An electron in a disc with a magnetic field: Temple and Lehmann bounds

In effective atomic units, H = ½(−i∇ + A)² acts in the 2D continuum region r < 1, with ψ = 0 at r = 1. The vector potential A_φ = 2r describes a uniform field B = 4. States go as e^(imφ). Enclose E, the second level with m = 0. Levels are counted within that sector.

Bounds, including intermediate ones, are rounded outwards (lower ones down, upper ones up). Gaps and percentages come from the printed numbers.

If E < ρ ≤ E₃, the third level, then (H − E)(H − ρ) ≥ 0. That gives Temple's E ≥ ⟨H⟩ − variance/(ρ − ⟨H⟩) whenever ⟨H⟩ < ρ. Here ½(m/r + A_φ)² = 2r². Since 2r² ≥ 0, and the third level without it is at least 37.44, E₃ ≥ 37.44. Rounding down, take ρ = 37.

Put r = x and write the radial function as f(x). On 0 < x < 1,
  Hf = [−x f″ − f′ + 4x³ f]/(2x).
The measure is x dx, and f needs f(1) = 0. The first three basis functions are
  f₁ = 1 − x²,  Hf₁ = 2 + 2x² − 2x⁴
  f₂ = x² − x⁴,  Hf₂ = −2 + 8x² + 2x⁴ − 2x⁶
  f₃ = x⁴ − x⁶,  Hf₃ = −8x² + 18x⁴ + 2x⁶ − 2x⁸
i, j | ⟨fᵢ, fⱼ⟩ | ⟨fᵢ, Hfⱼ⟩ | ⟨Hfᵢ, Hfⱼ⟩
1, 1 | 1/6 | 7/12 | 41/15
1, 2 | 1/24 | 1/5 | 38/15
2, 2 | 1/60 | 11/60 | 541/105
1, 3 | 1/60 | 1/10 | 247/105
2, 3 | 1/120 | 53/420 | 2399/420
3, 3 | 1/210 | 89/840 | 4661/630

The 2×2 secular equation 15ε² − 340ε + 964 = 0 has roots 3.3223 and 19.345 (rounded up), so E ≤ 19.345. Lehmann's vector, which maximizes the Temple bound, is near
  f = f₁ − 8f₂ = 1 − 9x² + 8x⁴,
  Hf = 18 − 62x² − 18x⁴ + 16x⁶,
with ⟨H⟩ = 547/34 ≈ 16.1 and variance 256.4. Subtracting 256.4/20.9 ≈ 12.3 gives E ≥ 3.8.
The 3×3 secular equation 28ε³ − 2163ε² + 32852ε − 86212 = 0 has roots 3.3180, 16.026 and 57.907 (rounded up), so E ≤ 16.026. Lehmann's vector is near
  f = 3f₁ − 17f₂ + 10f₃ = 3 − 20x² + 27x⁴ − 10x⁶,
  Hf = 40 − 210x² + 140x⁴ + 54x⁶ − 20x⁸,
with ⟨H⟩ = 2420/149 ≈ 16.2416 and variance 9.879. Subtracting 9.879/20.76 ≈ 0.4759 gives E ≥ 15.765.

More polynomials close the gap, which is given relative to Δ = E₃ − E ≈ 22.2:
functions | Ritz upper | Temple with Ritz's vector | Lehmann lower | gap/Δ | seconds
2 | 20 | 3 | 3 | 0.77 | 0.003
3 | 16.03 | 14.64 | 15.76 | 0.012 | 0.003
4 | 15.8649 | 15.7992 | 15.8587 | 2.8e-4 | 0.003
5 | 15.86131 | 15.86012 | 15.86112 | 8.6e-6 | 0.004
7 | 15.861271354 | 15.861271300 | 15.861271342 | 5.4e-10 | 0.008

The lower bound that each floor gives, with three functions (the last is min Hψ/ψ for a polynomial with two nodes):
floor | ρ | Lehmann
potential's minimum | 37.44 | 15.777
local energy | 38 | 15.789
At ρ = 37, raising the lower bound from 15.76 to 15.861271342 closes 38% of the 3-function gap.

Local-energy bounds on the same level with ∂ψ/∂r = −σψ at r = 1:
σ | lower | upper
0 | 8.038 | 8.039
1 | 9.085 | 9.086
10 | 13.403 | 13.404
∞ (ψ = 0) | 15.861 | 15.862